Ground-state energy of soft matter in 7 dimensions with the harmonic contact repulsion max(0, 1 − r/1.6)²

Identical classical particles lie in 7 dimensions at mean density 1, with the pair energy v(r) = max(0, 1 − r/1.6)². They may coincide. Bound e₀, the infimum of the energy per particle e over all periodic configurations, with any cell and any number of particles in it.

Bounds are rounded outwards (lower ones down, upper ones up). Unless stated otherwise, gaps come from the printed bounds.

Poisson summation gives, for any smooth and rapidly falling radial h,
e = [ĥ(0) − h(0)]/2 + ½ Σ n (v − h)(r) + ½ Σ m ĥ(k),
where n is the mean number of partners at distance r, m ≥ 0 is the Bragg intensity at |k| > 0 (1 for each reciprocal vector of a lattice), and transforms use exp(−2πik·x). The first term is Cohn and Kumar's bound if h ≤ v and ĥ ≥ 0. Numerically v̂(0) = 3.523, and v̂ dips to −0.0095 at k = 1.11, so h = v isn't allowed. The E₇* crystal has its first Bragg shell at 1.346, and putting that at the dip would take (1.346/1.11)⁷ = 3.9 particles per site.

The best trial crystal from a wider scan, and four of its rivals, with each pair on a site costing v(0) = 1. Both v and e use the unrounded r, and e covers all shells, with the tail bounded.
crystal | per site | first three r (n) on other sites | v(r) | e, at most
D₇⁺ | 2 | 1.461 (128), 1.561 (168), 2.138 (896) | 0.00759, 0.000581, 0 | 1.035
E₇ | 3 | 1.575 (378), 2.227 (2268), 2.727 (6216) | 0.000252, 0, 0 | 1.048
D₇⁺ | 3 | 1.548 (192), 1.655 (252), 2.266 (1344) | 0.00107, 0, 0 | 1.103
E₇ | 2 | 1.486 (252), 2.102 (1512), 2.574 (4144) | 0.00508, 0, 0 | 1.140
A₇* | 1 | 1.085 (16), 1.421 (56), 1.589 (112) | 0.104, 0.0125, 5.10×10⁻⁵ | 1.183
Thick alternating slabs of two crystals do better: E₇ with 3 per site (volume 0.92 per particle, e ≤ 1.1432) and D₇⁺ with 2 per site (volume 1.07 per particle, e ≤ 0.9102). The lever rule gives them 7/15 and 8/15 of the particles, so e₀ ≤ 1.019.

A certificate of degree 3. With x = 0.8πr² and y = πk²/0.8, the transform takes x, x², x³ times e⁻ˣ to 3.5 − y, 15.75 − 9y + y², 86.625 − 74.25y + 16.5y² − y³ times 0.8^(−7/2) e⁻ʸ. So
h = (0.795 + 0.0594x + 0.0975x² − 0.02x³) e⁻ˣ has
ĥ = 0.8^(−7/2) (0.806025 + 0.5481y − 0.2325y² + 0.02y³) e⁻ʸ.
Interval arithmetic proves h ≤ v and ĥ ≥ 0. It's nearly tight at r = 0.38 (v = 0.5814, h = 0.5763), r = 1.57 (v = 0.0003516, h = 0.0003056) and k = 1.25 (ĥ = 0.00017). With ĥ(0) = 1.7601 it gives e₀ ≥ 0.48.

Higher degrees, verified in the same way, with the best of five widths. Gaps are relative to the correlation energy, 0.743, by which the upper bound undercuts the 1.762 of uncorrelated particles. The shells (uncertified) are the first with a weight over 0.001 in the relaxed optimum, the cheapest n, m ≥ 0 that obey Poisson's formula to that degree. No configuration need have them.
degree | x/πr² | r (n) | k (m) | lower bound | gap | seconds (for that width)
3 | 0.8 | 0.378 (1.55), 1.575 (431) | 1.25 (159) | 0.506 | 69% | 0.04
7 | 0.8 | 0.394 (2.13), 1.568 (378), 2.292 (3438) | 1.185 (119), 1.792 (935) | 0.680 | 46% | 0.05
15 | 0.8 | 0.385 (2.2), 1.567 (369), 2.224 (2221) | 1.176 (115), 1.743 (731) | 0.713 | 41% | 0.07
27 | 1.2 | 0.381 (2.2), 1.567 (368), 2.218 (2110) | 1.175 (115), 1.739 (720) | 0.716 | 41% | 0.2
41 | 1.5 | 0.381 (2.2), 1.567 (368), 2.217 (2103) | 1.175 (115), 1.739 (719) | 0.716 | 41% | 0.3
So 0.716 ≤ e₀ ≤ 1.019.

The gap, from unrounded values, shell by shell in the best trial state (within a slab, m is multiplied by its density):
crystal, per site | shell | n or m | share of gap
E₇, 3 | r = 0 | 2 | 29.9%
E₇, 3 | r = 1.556 | 378 | 0.9%
E₇, 3 | k = 1.113 | 60.9 | 6.0%
E₇, 3 | k = 1.285 | 137 | 11.7%
D₇⁺, 2 | r = 0 | 1 | 17.1%
D₇⁺, 2 | r = 1.475 | 128 | 21.8%
D₇⁺, 2 | k = 1.187 | 59.8 | 0.1%
D₇⁺, 2 | k = 1.269 | 78.5 | 6.3%
The density difference between the slabs, which is intensity near k = 0, supplies 2.1%. Farther shells supply 4.1%.

The last h also proves e₀ ≥ 1.1194ρ − 0.4034 at every density ρ. If no two particles are closer than r₀, h ≤ v is only needed beyond it, and degree 41 gives no gain for r₀ = 0.3, e ≥ 0.731 for r₀ = 0.5 and e ≥ 0.804 for r₀ = 0.7. That isn't enough to prove that particles must cluster.